Building the Kantorovich potential of seven electrons on 13 sites of a face-centred cubic lattice

A finite lattice model has seven electrons, at most one per site. With coordinates in units of 1/√2, the sites are A (1,0,0), B (0,1,0), C (1,2,0), D (3,2,0), E (2,0,1), F (1,1,1), G (0,2,1), H (2,2,1), J (1,0,2), K (2,1,2), L (1,2,2), M (2,0,3), P (2,2,3). The softened Coulomb pair energy 300/√(r² + 4) is rounded to w = 134, 122, 113, 106, 100, 95, 90 at squared distances r² = 1, 2, 3, 4, 5, 6, 7. The mean occupations are ρ = A 0.4, B 0.4, C 0.6, D 0.4, E 0.6, F 0.8, G 0.6, H 0.6, J 0.6, K 0.6, L 0.6, M 0.4, P 0.4. A plan is a mixture of configurations (lists of occupied sites) with these means, and V is the least mean repulsion of any plan. No quantum state with these occupations has less.

The pair energies are
    B   C   D   E   F   G   H   J   K   L   M   P
A 134 122 106 134 134 113 113 122 113 106 100  90
B     134 100 113 134 134 113 113 106 113  90  90
C         122 113 134 134 134 106 113 122  90 100
D             113 113 100 134  95 113 106  90 100
E                 134 106 122 134 134 113 122 106
F                     134 134 134 134 134 113 113
G                         122 113 113 134  95 106
H                             113 134 134 106 122
J                                 134 122 134 113
K                                     134 134 134
L                                         113 134
M                                             122

Given any potential u on the sites, call a configuration's repulsion minus its sum of u its net energy. If c is the lowest of the 1716 net energies, averaging gives V ≥ c + Σ u_i ρ_i. Start from u = 0. The lowest configuration is ABDGJMP, so V ≥ c = 2260.

If every lowest configuration has at most k electrons in a set S, but ρ(S) > k, raising u on S by δ gains δ(ρ(S) − k), until a fuller configuration ties. Each step scans many sets for an S with a large gain. It lists the configurations that are lowest, then one that ties with them soonest and its present net energy.
1. S = ABCEFGHJKL has ρ = 5.8 but gets 4 from ABDGJMP. ABDGJLM has 5 there, at 2333, so δ = 73. Now u = (73, 73, 73, 0, 73, 73, 73, 73, 73, 73, 73, 0, 0), c = 1968, V ≥ 2391.4.
2. S = F has ρ = 0.8 but gets none from ABDGJLM, ABDGJMP. ABDFGMP has 1 there, at 2311 − 73 − 73 − 73 − 73 = 2019, so δ = 51. Now u = (73, 73, 73, 0, 73, 124, 73, 73, 73, 73, 73, 0, 0), c = 1968, V ≥ 2432.2.
3. S = CFHK has ρ = 2.6 but gets at most 1 from ABDFGMP, ABDGJLM, ABDGJMP. ACDFGKM has 3 there, at 2420 − 73 − 73 − 124 − 73 − 73 = 2004, so δ = 36/2 = 18. Now u = (73, 73, 91, 0, 73, 142, 73, 91, 73, 91, 73, 0, 0), c = 1950, V ≥ 2461.
4. S = EFHJKL has ρ = 3.8 but gets at most 2 from ABDFGMP, ACDFGKM. ACFGHJM has 3 there, at 2500 − 73 − 91 − 142 − 73 − 91 − 73 = 1957, so δ = 7. Now u = (73, 73, 91, 0, 80, 149, 73, 98, 80, 98, 80, 0, 0), c = 1936, V ≥ 2473.6.
5. S = EGKLP has ρ = 2.8 but gets at most 2 from ACDFGKM, ACFGHJM. ACEFGKP has 4 there, at 2514 − 73 − 91 − 80 − 149 − 73 − 98 = 1950, so δ = 14/2 = 7. Now u = (73, 73, 91, 0, 87, 149, 80, 98, 80, 105, 87, 0, 7), c = 1922, V ≥ 2479.2.
6. S = ADEFHJKLMP has ρ = 5.4 but gets 5 from ACDFGKM, ACEFGKP, ACEGHJP, BDEFGJP. ABDFJKL has 6 there, at 2500 − 73 − 73 − 149 − 80 − 105 − 87 = 1933, so δ = 11. Now u = (84, 73, 91, 11, 98, 160, 80, 109, 91, 116, 98, 11, 18), c = 1867, V ≥ 2483.6.
7. S = EJKLMP has ρ = 3.2 but gets at most 3 from ABDFJKL, ABDFKLM, ACDFGKM, ACEFGKP, ACEGHJP, ADFGJKL, ADFGJKP, BDEFGJP. ACEGJKP has 4 there, at 2453 − 84 − 91 − 98 − 80 − 91 − 116 − 18 = 1875, so δ = 8. Now u = (84, 73, 91, 11, 106, 160, 80, 109, 99, 124, 106, 19, 26), c = 1843, V ≥ 2485.2.
8. S = CFGHLM has ρ = 3.6 but gets at most 3 from ABDFJKL, ABDFKLM, ACEFGKP, ACEGHJP, ACEGJKP, ADFGJKL, ADFGJKP, BCDEJKL, BDEFGJP. ADEFGLM has 4 there, at 2413 − 84 − 11 − 106 − 160 − 80 − 106 − 19 = 1847, so δ = 4. Now u = (84, 73, 95, 11, 106, 164, 84, 113, 99, 124, 110, 23, 26), c = 1831, V ≥ 2487.6.
9. S = CDEFGHJKLMP has ρ = 6.2 but gets at most 6 from ABDFKLM, ACEFGKP, ACEGHJP, ADEFGLM, ADFGJKL, BCEFHLM. CDEFGJP has 7 there, at 2423 − 95 − 11 − 106 − 164 − 84 − 99 − 26 = 1838, so δ = 7. Now u = (84, 73, 102, 18, 113, 171, 91, 120, 106, 131, 117, 30, 33), c = 1789, V ≥ 2489.
10. S = BDHKP has ρ = 2.4 but gets at most 2 from ACEFGKP, ACEGHJP, ADEFGLM, ADFGJKL, BCEFHLM, CDEFGJP. BCEFHJP has 3 there, at 2509 − 73 − 102 − 113 − 171 − 120 − 106 − 33 = 1791, so δ = 2. Now u = (84, 75, 102, 20, 113, 171, 91, 122, 106, 133, 117, 30, 35), c = 1785, V ≥ 2489.8.
11. S = DHKMP has ρ = 2.4 but gets 2 from ACEFGKP, ACEGHJP, ADFGJKL, BCEFHJP, BCEFHLM, CDEFGJP. ACFGHKM has 3 there, at 2519 − 84 − 102 − 171 − 91 − 122 − 133 − 30 = 1786, so δ = 1. Now u = (84, 75, 102, 21, 113, 171, 91, 123, 106, 134, 117, 31, 36), c = 1783, V ≥ 2490.2.
12. S = EFGHJKLMP has ρ = 5.2 but gets 5 from ACEFGKP, ACEGHJP, ACFGHKM, ADFGJKL, ADFGKLM, BCEFHJP, BCEFHLM, CDEFGJP. CEFGHJP has 6 there, at 2527 − 102 − 113 − 171 − 91 − 123 − 106 − 36 = 1785, so δ = 2. Now u = (84, 75, 102, 21, 115, 173, 93, 125, 108, 136, 119, 33, 38), c = 1773, V ≥ 2490.6.
13. S = DEHK has ρ = 2.2 but gets 2 from ACEFGKP, ACEGHJP, ACFGHKM, ADFGJKL, ADFGKLM, BCEFHJP, BCEFHLM, CDEFGJP, CEFGHJP. BCEHJKL has 3 there, at 2554 − 75 − 102 − 115 − 125 − 108 − 136 − 119 = 1774, so δ = 1. Now u = (84, 75, 102, 22, 116, 173, 93, 126, 108, 137, 119, 33, 38), c = 1771, V ≥ 2490.8.

The lowest configurations can now be mixed into ρ, and such a plan attains the bound:
probability | configuration | repulsion | sum of u
0.4 | ADFGKLM | 2432 | 661
0.2 | BCEFHJP | 2509 | 738
0.2 | BCEHJKL | 2554 | 783
0.2 | CEFGHJP | 2527 | 756
Hence V = 0.4·2432 + 0.2·2509 + 0.2·2554 + 0.2·2527 = 2490.8, which is 217.28 below the mean field, Σ_{i<j} w_ij ρ_i ρ_j = 2708.08. Relative to that 217.28, the gap was 106% initially, 14% after step 3, 2.6% after step 7, 0.46% after step 10 and 0.092% after step 12.